Which excitation classes a density-matrix bound needs: the benzenium ion (C₆H₇⁺), (8e, 9o)

The model geometry is C2v, with these bond lengths in Å: C1–C2, C1–C6 1.40; C2–C3, C5–C6 1.37; C3–C4, C4–C5 1.46; C1–H1 1.08; C2–H2, C6–H7 1.08; C3–H3, C5–H6 1.08; C4–H4, C4–H5 1.10. Angles: C5–C4–C3 116°, C2–C3–C4 121°, H4–C4–C3 110°, H3–C3–C4 118°, H2–C2–C3 121°. Dihedrals: C5–C4–C3–C2 0°, C1–C2–C3–C4 0°, H4–C4–C3–C2 about 126°, H3–C3–C4–C5 180°, H2–C2–C3–C4 180°, H1–C1–C2–C3 180°. H is the Coulomb Hamiltonian of 8 electrons in the 9 natural orbitals of a ¹A₁ CASSCF/6-31G solution, with 17 inner orbitals (10 a₁, 1 b₁, 6 b₂) kept full. This finite model is defined by its integrals in double precision, and its lower bounds say nothing about the continuum.

Orbitals (C2v labels; main atomic weights):
1 (a₁): σ(C2–H2, C6–H7); H2/H7 1s 40%, C2/C6 2p 40%
2 (b₂): σ(C2–H2, C6–H7); C2/C6 2p 43%, H2/H7 1s 42%
3 (b₁): π(C–C); C2/C6 2p 51%, C1 2p 32%
4 (a₂): π(C2–C3, C5–C6); C3/C5 2p 51%, C2/C6 2p 49%
5 (b₁): nonbonding; C3/C5 2p 69%, C1 2p 20%
6 (a₂): π*(C2–C3, C5–C6); C2/C6 2p 51%, C3/C5 2p 48%
7 (b₁): π*(C1–C2, C1–C6); C1 2p 46%, C2/C6 2p 45%
8 (a₁): σ*(C2–H2, C6–H7); H2/H7 1s 57%, C2/C6 2p 21%
9 (b₂): σ*(C2–H2, C6–H7); H2/H7 1s 55%, C2/C6 2p 26%

The determinant Φ with occupations |222200000⟩ lies at −230.9256 hartree. E is H's lowest singlet eigenvalue, in millihartree (mEh) from there, and −E will be called the correlation energy. If operators are sorted by whether each index is filled or empty in Φ, which classes tighten the lower bound?

Energy bounds are rounded outwards (lower ones down, upper ones up). The gaps and percentages that follow come from the printed numbers.

⟨H⟩ is linear in the one- and two-electron density matrices (the moments), so its minimum under conditions that every state obeys is a lower bound, here certified in interval arithmetic. The minimizing moments are called the optimum. With annihilators a, occupations n = a†a and their total N, ⟨B†B⟩ ≥ 0 for any linear combination B of monomials aa (D), a†a† (Q) or a†a (G). For aaa (T1) or a†aa (T2), the three-electron terms cancel in ⟨B†B + BB†⟩ ≥ 0. The moments are spin-invariant, and obey the sum rules ⟨X(N − 8)⟩ = ⟨XS_z⟩ = 0 for X = 1 or a†a.

Full CI (1,368 ¹A₁ functions) gives a state Ψ with the leading weights |222200000⟩ 0.906, |222020000⟩ 0.019, |221111000⟩ 0.016, |222002000⟩ 0.012, |221101100⟩ 0.0081, |112200011⟩ 0.0072 and occupations 1.981, 1.981, 1.939, 1.905, 0.070, 0.061, 0.026, 0.019, 0.019. Ψ proves E ≤ −94.191 and is numerically exact, so a lower bound's gap to that is its own slack. DQG gives E ≥ −109.35 in 0.4 s, a gap of 15.159 mEh, or 16% of the correlation energy.

Write o for an annihilator on the filled orbitals 1, 2, 3 and 4, and v for one on the empty 5, 6, 7, 8 and 9. The column Φ has ⟨B†B⟩, or ⟨B†B + BB†⟩, in Φ for a monomial B on distinct spin orbitals. Moments are uncertified. Barring one class of monomials from the B of DQG gives:
class | monomials | Φ | E ≥ without it | factor on the gap
oo (D) | C(8,2) = 28 | 1 | −123.0 | ×1.90
ov (D) | 8×10 = 80 | 0 | −124.8 | ×2.02
vv (D) | C(10,2) = 45 | 0 | −123.8 | ×1.95
o†o† (Q) | C(8,2) = 28 | 0 | −113.55 | ×1.28
o†v† (Q) | 8×10 = 80 | 0 | −110.75 | ×1.09
v†v† (Q) | C(10,2) = 45 | 1 | −113.55 | ×1.28
o†o (G) | 8×8 = 64 | 0 | −567 | ×31.2
o†v (G) | 8×10 = 80 | 0 | −258.3 | ×10.8
v†o (G) | 10×8 = 80 | 1 | −231.4 | ×9.05
v†v (G) | 10×10 = 100 | 0 | −614 | ×34.3

Without ov, the optimum violates D, for example on orbitals 3 [π(C–C)], 4 [π(C2–C3, C5–C6)], 5 [nonbonding], 6 [π*(C2–C3, C5–C6)] and 7 [π*(C1–C2, C1–C6)]. Take B₁ = a₅↓a₄↑, B₂ = a₇↓a₄↑ and B₃ = a₆↓a₃↑.
rounded mean of | Ψ | optimum
B₁†B₁ = n₄↑n₅↓ | 0.009 | 0.027
B₂†B₂ = n₄↑n₇↓ | 0.010 | 0.019
B₃†B₃ = n₃↑n₆↓ | 0.020 | 0.014
B₁†B₂ = n₄↑a†₅↓a₇↓ | −0.003 | −0.026
B₁†B₃ = a†₄↑a†₅↓a₆↓a₃↑ | 0.005 | 0.005
B₂†B₃ = a†₄↑a†₇↓a₆↓a₃↑ | 0.008 | 0.019
For B = B₁ + B₂ − B₃, the last column gives ⟨B†B⟩ = 0.027 + 0.019 + 0.014 − 2×0.026 − 2×0.005 − 2×0.019 = −0.040, against 0.007 in Ψ.

Without o†o†, the optimum violates Q, for example on orbitals 4 [π(C2–C3, C5–C6)], 5 [nonbonding] and 6 [π*(C2–C3, C5–C6)]. Take B₁ = a†₆↑a†₆↓, B₂ = a†₅↑a†₅↓ and B₃ = a†₄↑a†₄↓.
rounded mean of | Ψ | optimum
B₁†B₁ = (1−n₆↑)(1−n₆↓) = 1 − n₆↑ − n₆↓ + n₆↑n₆↓ | 0.9554 | 0.9515
B₂†B₂ = (1−n₅↑)(1−n₅↓) = 1 − n₅↑ − n₅↓ + n₅↑n₅↓ | 0.9555 | 0.9344
B₃†B₃ = (1−n₄↑)(1−n₄↓) = 1 − n₄↑ − n₄↓ + n₄↑n₄↓ | 0.0333 | 0.0426
B₁†B₂ = a₆↓a₆↑a†₅↑a†₅↓ = a†₅↑a†₅↓a₆↓a₆↑ | 0.0195 | 0.0263
B₁†B₃ = a₆↓a₆↑a†₄↑a†₄↓ = a†₄↑a†₄↓a₆↓a₆↑ | −0.1089 | −0.1165
B₂†B₃ = a₅↓a₅↑a†₄↑a†₄↓ = a†₄↑a†₄↓a₅↓a₅↑ | −0.1346 | −0.1726
For B = B₁ + 2B₂ + 10B₃, the last column gives ⟨B†B⟩ = 0.9515 + 4×0.9344 + 100×0.0426 + 4×0.0263 − 20×0.1165 − 40×0.1726 = −0.1797, against 0.6234 in Ψ.

Without v†v, the optimum violates G, for example on orbitals 3 [π(C–C)], 4 [π(C2–C3, C5–C6)] and 8, 9 [σ*(C2–H2, C6–H7)]. Take B₁ = a†₃↑a₄↑, B₂ = a†₉↑a₈↑ and B₃ = a†₉↓a₈↓.
rounded mean of | Ψ | optimum
B₁†B₁ = (1−n₃↑)n₄↑ = n₄↑ − n₃↑n₄↑ | 0.027 | 0.294
B₂†B₂ = n₈↑(1−n₉↑) = n₈↑ − n₈↑n₉↑ | 0.009 | 0.196
B₃†B₃ = n₈↓(1−n₉↓) = n₈↓ − n₈↓n₉↓ | 0.009 | 0.196
B₁†B₂ = a†₄↑a₃↑a†₉↑a₈↑ = a†₄↑a†₉↑a₈↑a₃↑ | 0.000 | −0.308
B₁†B₃ = a†₄↑a₃↑a†₉↓a₈↓ = a†₄↑a†₉↓a₈↓a₃↑ | 0.000 | −0.323
B₂†B₃ = a†₈↑a₉↑a†₉↓a₈↓ = −a†₈↑a†₉↓a₉↑a₈↓ | 0.004 | −0.137
For B = B₁ + B₂ + B₃, the last column gives ⟨B†B⟩ = 0.294 + 0.196 + 0.196 − 2×0.308 − 2×0.323 − 2×0.137 = −0.850, against 0.053 in Ψ.

Now add one three-index class to DQG. An eigenvalue is the least value of a condition's mean square over B with coefficients of norm 1, here at the DQG optimum (– if above −10⁻⁵).
class | monomials | Φ | eigenvalue | E ≥ | gap closed
ooo (T1) | C(8,3) = 56 | 1 | – | −109.35 | 0%
oov (T1) | C(8,2)×10 = 280 | 0 | −0.0054 | −108.20 | 7.6%
ovv (T1) | 8×C(10,2) = 360 | 0 | −0.0079 | −106.60 | 18%
vvv (T1) | C(10,3) = 120 | 1 | – | −109.35 | 0%
o†oo (T2) | 8×C(8,2) = 224 | 0 | −0.0038 | −109.06 | 1.9%
o†ov (T2) | 8×8×10 = 640 | 0 | −0.0053 | −107.71 | 11%
o†vv (T2) | 8×C(10,2) = 360 | 1 | – | −109.35 | 0%
v†oo (T2) | 10×C(8,2) = 280 | 1 | – | −109.35 | 0%
v†ov (T2) | 10×8×10 = 800 | 0 | −0.0064 | −106.18 | 21%
v†vv (T2) | 10×C(10,2) = 450 | 0 | −0.0033 | −109.16 | 1.3%

Within v†ov, the DQG optimum violates T2, for example on orbitals 1, 2 [σ(C2–H2, C6–H7)], 5 [nonbonding] and 8, 9 [σ*(C2–H2, C6–H7)]. Take B₁ = a†₅↓a₈↑a₁↑ and B₂ = a†₅↓a₉↑a₂↑ (braces are anticommutators).
rounded mean of | Ψ | DQG
{B₁†, B₁} = n₁↑(1−n₅↓)n₈↑ + (1−n₁↑)n₅↓(1−n₈↑) = n₅↓ − n₁↑n₅↓ + n₁↑n₈↑ − n₅↓n₈↑ | 0.0048 | 0.0003
{B₂†, B₂} = n₂↑(1−n₅↓)n₉↑ + (1−n₂↑)n₅↓(1−n₉↑) | 0.0047 | −0.0007
{B₁†, B₂} = [(1−n₅↓) + n₅↓]a†₁↑a†₈↑a₉↑a₂↑ = a†₁↑a†₈↑a₉↑a₂↑ | 0.0044 | 0.0033
The last column's −0.0007 for B₂ is already impossible, and the cross term makes it worse. For B = B₁ − B₂, ⟨B†B + BB†⟩ = 0.0003 − 0.0007 − 2×0.0033 = −0.0070, against 0.0007 in Ψ. Alone, this 2×2 block gives E ≥ −108.95, closing 2.6% of the gap.

Two classes in the same B also bring their cross terms. The best six of the 21 pairs within T1 or T2:
pair | their separate shares | E ≥ | gap closed
oov with ovv | 7.6% and 18% | −103.08 | 41%
o†ov with v†ov | 11% and 21% | −103.25 | 40%
o†vv with v†ov | 0% and 21% | −103.71 | 37%
o†ov with v†vv | 11% and 1.3% | −104.73 | 30%
oov with vvv | 7.6% and 0% | −104.93 | 29%
o†oo with v†ov | 1.9% and 21% | −105.19 | 27%

Across oov and ovv, the DQG optimum violates T1, for example on orbitals 2 [σ(C2–H2, C6–H7)], 4 [π(C2–C3, C5–C6)], 6 [π*(C2–C3, C5–C6)] and 9 [σ*(C2–H2, C6–H7)]. Take B₁ = a₉↑a₆↑a₂↓, B₂ = a₉↑a₆↓a₂↑ and B₃ = a₉↑a₄↓a₂↑.
rounded mean of | Ψ | DQG
{B₁†, B₁} = n₂↓n₆↑n₉↑ + (1−n₂↓)(1−n₆↑)(1−n₉↑) = 1 − n₂↓ − n₆↑ − n₉↑ + n₂↓n₆↑ + n₂↓n₉↑ + n₆↑n₉↑ | 0.0050 | 0.0023
{B₂†, B₂} = n₂↑n₆↓n₉↑ + (1−n₂↑)(1−n₆↓)(1−n₉↑) | 0.0051 | 0.0020
{B₃†, B₃} = n₂↑n₄↓n₉↑ + (1−n₂↑)(1−n₄↓)(1−n₉↑) | 0.0048 | 0.0020
{B₁†, B₂} = [n₉↑ + (1−n₉↑)]a†₂↓a†₆↑a₆↓a₂↑ = a†₂↓a†₆↑a₆↓a₂↑ | 0.0002 | 0.0019
{B₁†, B₃} = [n₉↑ + (1−n₉↑)]a†₂↓a†₆↑a₄↓a₂↑ = a†₂↓a†₆↑a₄↓a₂↑ | 0.0001 | 0.0010
{B₂†, B₃} = [n₂↑n₉↑ − (1−n₂↑)(1−n₉↑)]a†₆↓a₄↓ = −(1 − n₂↑ − n₉↑)a†₆↓a₄↓ | 0.0000 | −0.0012
For B = B₁ − B₂ − B₃, the last column gives ⟨B†B + BB†⟩ = 0.0023 + 0.0020 + 0.0020 − 2×0.0019 − 2×0.0010 − 2×0.0012 = −0.0019, against 0.0143 in Ψ. Alone, this 3×3 block gains next to nothing.

Across o†ov and v†ov, the DQG optimum violates T2, for example on orbitals 3 [π(C–C)] and 5 [nonbonding]. Take B₁ = a†₅↓a₅↑a₃↑ and B₂ = a†₃↓a₅↑a₃↑.
rounded mean of | Ψ | DQG
{B₁†, B₁} = n₃↑n₅↑(1−n₅↓) + (1−n₃↑)(1−n₅↑)n₅↓ = n₅↓ + n₃↑n₅↑ − n₃↑n₅↓ − n₅↑n₅↓ | 0.0045 | 0.0076
{B₂†, B₂} = n₃↑(1−n₃↓)n₅↑ + (1−n₃↑)n₃↓(1−n₅↑) | 0.0084 | −0.0001
{B₁†, B₂} = −[n₃↑n₅↑ − (1−n₃↑)(1−n₅↑)]a†₃↓a₅↓ = (1 − n₃↑ − n₅↑)a†₃↓a₅↓ | −0.0007 | −0.0027
The last column's −0.0001 for B₂ is already impossible, and the cross term makes it worse. For B = B₁ + 2B₂, ⟨B†B + BB†⟩ = 0.0076 − 4×0.0001 − 4×0.0027 = −0.0036, against 0.0353 in Ψ. Alone, this 2×2 block gains next to nothing.

From the best pair, classes are added according to the eigenvalue that they expose at the last optimum.
added | eigenvalue | spin-adapted operators | E ≥ | gap over −E | DQG gap closed | seconds
oov, ovv | −0.010 | 250 | −103.08 | 9.4% | 41% | 0.8
vvv | −0.0082 | 300 | −98.69 | 4.8% | 70% | 0.6
v†ov | −0.0015 | 600 | −98.05 | 4.1% | 75% | 0.9
o†vv | −0.0015 | 740 | −97.45 | 3.5% | 79% | 1.1
o†oo | −0.0013 | 828 | −96.77 | 2.7% | 83% | 1.4
o†ov | −0.0014 | 1068 | −96.26 | 2.2% | 86% | 2.5
v†vv | −0.0011 | 1243 | −95.104 | 0.97% | 94% | 3.8
v†oo | −0.00040 | 1353 | −94.544 | 0.37% | 98% | 4.6
ooo | not calculated | 1377 | −94.534 | 0.36% | 98% | 5.3

With 18% of the operators, oov and ovv bring 42% of what all of T1 and T2 bring.